The one-dimensional soft-Coulomb model of [H–Be–H]²⁺

Four electrons on a continuous line repel by w(r) = 1/√(r² + 1), in atomic units. Fixed nuclei of charges 1, 4 and 1 at x = −2, 0 and 2 attract each with v(x) = −1/√((x + 2)² + 1) − 4/√(x² + 1) − 1/√((x − 2)² + 1). E is the lowest singlet, and E′ the second singlet. Nuclear repulsion is not included.

Bounds, including those on v, orbital energies and Onsager's cost, are rounded outwards (lower ones down, upper ones up). Gaps and the percentage recovered come from the printed numbers.

Cutting the line at ±11 with Neumann conditions can only lower E, and v ≥ −0.550 outside. With one, two, three or four electrons out there, their repulsion dropped and the rest bounded as below, the energy is at least −9.457 − 0.550 = −10.007, −7.522 − 2 × 0.550 = −8.622, −4.156 − 3 × 0.550 = −5.806 or −4 × 0.550 = −2.200. So a lower bound for |x| < 11 holds on the whole line, up to −10.007.

At the nuclei, v(0) = −1/√5 − 4 − 1/√5 = −4.894 and v(2) = −1/√17 − 4/√5 − 1 = −3.031. Inside the cuts, orbitals 1 to 5 have energies of at least −4.156, −3.071, −2.430, −1.865, −1.412. Dropping w gives E ≥ −2 × 4.156 − 2 × 3.071 = −14.454.

Onsager: w is positive definite, so the four electrons with countercharges 0.9, 1.9 and 0.9 at −2, 0 and 2 have energy ≥ 0, self-terms included. In place of their repulsion, v becomes −0.1/√((x + 2)² + 1) − 2.1/√(x² + 1) − 0.1/√((x − 2)² + 1), at a cost of ½(4 + 0.9² + 1.9² + 0.9²)w(0) + 3.42w(2) + 0.81w(4) ≤ 6.341. The new levels inside the cuts give E ≥ −2 × 1.664 − 2 × 0.936 − 6.341 = −11.541, recovering 81% of w's effect (about 3.60).

A preliminary trial state gives E ≤ −10.84. Bazley's inequality w ≥ P[P(w + c)⁻¹P]⁻¹P − c holds for any projection P and shift c > 0. If P keeps the orbital products with energy under the cutoff −10.84 + 6c, all others stay at or above −10.84, and a finite matrix gives the bound. Projected singly, the pairs in the orbitals (1,1,2,2), even or odd under exchange, would trade means for harmonic means:
pair | number | ⟨w⟩ | 1/⟨1/(w + 0.1)⟩ − 0.1
(1,1) even | 1 | 0.804 | 0.763
(1,2) odd | 3 | 0.646 − 0.092 ≈ 0.554 | 0.513
(1,2) even | 1 | 0.646 + 0.092 ≈ 0.738 | 0.679
(2,2) even | 1 | 0.612 | 0.516
First order is about −14.454 + 0.804 + 3 × 0.554 + 0.738 + 0.612 ≈ −10.638. The cutoff −10.24 keeps 78 singlets and gives −10.866. The best trial state's main configurations in the first eight orbitals have these uncertified weights.
orbitals | energy | in that matrix's lowest state | in the best trial state
(1,1,2,2) | −2 × 4.156 − 2 × 3.071 = −14.454 | 0.8151 | 0.8097
(1,1,2,4) | −2 × 4.156 − 3.071 − 1.865 = −13.248 | 0.1310 | 0.1339
(1,1,3,3) | −2 × 4.156 − 2 × 2.430 = −13.172 | 0.0260 | 0.0263
(1,2,2,3) | −4.156 − 2 × 3.071 − 2.430 = −12.728 | 0.0247 | 0.0260
(1,1,4,4) | −2 × 4.156 − 2 × 1.865 = −12.042 | 0.0017 | 0.0018
(1,1,3,5) | −2 × 4.156 − 2.430 − 1.412 = −12.154 | 0.0006 | 0.0006
(1,2,3,4) | −4.156 − 3.071 − 2.430 − 1.865 = −11.522 | 0.0004 | 0.0005
all others | – | 0.0005 | 0.0012

Rayleigh–Ritz with walls at ±11 gives upper bounds, and gaps are relative to w's effect, 3.60.
c | cutoff | Neumann states | lower | upper | gap | time
0.1 | −10.24 | 78 | −10.866 | −10.849 | 0.47% | 60 ms
0.3 | −9.04 | 203 | −10.8572 | −10.8512 | 0.17% | 0.11 s
0.7 | −6.64 | 973 | −10.8531 | −10.8517 | 0.039% | 0.53 s
So −10.8531 ≤ E ≤ −10.8517. The trial state has ⟨Σw⟩ ≈ 3.35 and largest natural occupations 1.997, 1.941, 0.057, 0.004, with 0.98, 2.04 and 0.98 electrons nearest to x = −2, 0 and 2.

The same method encloses the other state.
state | bound without w (inside the cuts) | main orbitals and weight | lower | upper | minus E
second singlet | −13.813 | (1,1,2,3), 76% | −10.3464 | −10.3451 | [0.5053, 0.5080]

Moving the three nuclei gives:
spacings | nuclear repulsion | that plus E | E′ − E
1, 1 | 8w(1) + w(2) = 6.1041 | [−5.9669, −5.9650] | [0.6859, 0.6911]
1.5, 1.5 | 8w(1.5) + w(3) = 4.7538 | [−6.7151, −6.7119] | [0.6093, 0.6153]
2, 2 | 8w(2) + w(4) = 3.82024 | [−7.0329, −7.0314] | [0.5053, 0.5080]
2.5, 2.5 | 8w(2.5) + w(5) = 3.1672 | [−7.1428, −7.1403] | [0.4058, 0.4139]
3.5, 3.5 | 8w(3.5) + w(7) = 2.3392 | [−7.1622, −7.1566] | [0.2669, 0.2785]
The total falls at each step outwards.